A trapped particle with a non-parabolic dispersion

(a) A particle on the line has the energy K + x², with ħ = 1 and K = 2p⁴ + 9p² − p, where p is its momentum. Enclose its lowest level, written E₀.
(b) As in (a), with K = 2p⁴ + 9p² − 2p.

Bounds are rounded outwards (lower ones down, upper ones up). Gaps and percentages come from the rounded numbers as printed.

(a) In momentum space the trap acts as the kinetic energy and K as the potential. Renaming p as x gives H = −d²/dx² + V. Here V = 2x⁴ + 9x² − x.

For real W(x), integrating ‖ψ′ + Wψ‖² by parts gives H = A†A + U, with A = d/dx + W and U = V + W′ − W². As A†A ≥ 0, E₀ ≥ inf U, and a number lies under U if the difference can be written with no negative term.

With W = ax, U = 2x⁴ + (9 − a²)x² − x + a, and inf U is largest near a = 2.91. For W = 3x,
  W′ = 3 and W² = 9x²
  U = 2x⁴ − x + 3
  U − 21/8 = 2x⁴ − x + 3/8 = (x − 1/2)²[2(x + 1/2)² + 1] ≥ 0
so E₀ ≥ 21/8 = 2.625.

With W = bx + a, U = 2x⁴ + (9 − b²)x² − (2ab + 1)x + b − a², and inf U is largest near a = −0.161 and b = 3.11. For W = 37x/12 − 1/6,
  W′ = 37/12 and W² = 1369x²/144 − 37x/36 + 1/36
  U = 2x⁴ − 73x²/144 + x/36 + 55/18
  U − 3 = 2x⁴ − 73x²/144 + x/36 + 1/18 = 2(x² − 3/20)² + (67/720)(x + 10/67)² + 341/40200 ≥ 0
so E₀ ≥ 3.

Upper bound. The mean energy of any trial state is at least E₀. Take ψ = φ = e^(−5(x − 1/20)²/3), so that ψ′/φ = 1/6 − 10x/3. Averaging over the normalized φ², x is Gaussian with mean 1/20 and variance 3/20, so ⟨x⟩ = 1/20, ⟨x²⟩ = 61/400 and ⟨x⁴⟩ = 11161/160000. Then
  kinetic = ⟨100x²/9 − 10x/9 + 1/36⟩ = 61/36 − 1/18 + 1/36 = 5/3
  potential = ⟨2x⁴ + 9x² − x⟩ = 11161/80000 + 549/400 − 1/20 = 116961/80000
and E₀ ≤ 5/3 + 116961/80000 < 3.1287.

So 3.0000 ≤ E₀ ≤ 3.1287, a gap of 4.1% of the zero-point energy (3.15). Numerically (uncertified) E₀ ≈ 3.12640. On the same scale the lower bounds 2.6250 and 3.0000 miss it by 16% and 4.0%, and the upper by 0.073%.

(b) Here V = 2x⁴ + 9x² − 2x.

With W = ax, U = 2x⁴ + (9 − a²)x² − 2x + a, and inf U is largest near a = 2.72. For W = 5x/2,
  W′ = 5/2 and W² = 25x²/4
  U = 2x⁴ + 11x²/4 − 2x + 5/2
  U − 17/8 = 2x⁴ + 11x²/4 − 2x + 3/8 = (8/3)(x − 3/8)² + 2x⁴ + x²/12 ≥ 0
so E₀ ≥ 17/8 = 2.125.

With W = bx + a, U = 2x⁴ + (9 − b²)x² − (2ab + 2)x + b − a², and inf U is largest near a = −0.321 and b = 3.11. For W = 78x/25 − 8/25,
  W′ = 78/25 and W² = 6084x²/625 − 1248x/625 + 64/625
  U = 2x⁴ − 459x²/625 − 2x/625 + 1886/625
  U − 47/16 = 2x⁴ − 459x²/625 − 2x/625 + 801/10000 = 2(x² − 1/5)² + (16/625)(x − 1/16)² + x²/25 ≥ 0
so E₀ ≥ 47/16 = 2.9375.

Upper bound. Take ψ = φ = e^(−5(x − 1/12)²/3), so that ψ′/φ = 5/18 − 10x/3. Averaging over the normalized φ², x is Gaussian with mean 1/12 and variance 3/20, so ⟨x⟩ = 1/12, ⟨x²⟩ = 113/720 and ⟨x⁴⟩ = 38257/518400. Then
  kinetic = ⟨100x²/9 − 50x/27 + 25/324⟩ = 565/324 − 25/162 + 25/324 = 5/3
  potential = ⟨2x⁴ + 9x² − 2x⟩ = 38257/259200 + 113/80 − 1/6 = 361177/259200
and E₀ ≤ 5/3 + 361177/259200 < 3.0601.

So 2.9375 ≤ E₀ ≤ 3.0601, a gap of 3.9% of the zero-point energy (3.17). Numerically (uncertified) E₀ ≈ 3.05688. On the same scale the lower bounds 2.1250 and 2.9375 miss it by 29% and 3.8%, and the upper by 0.10%.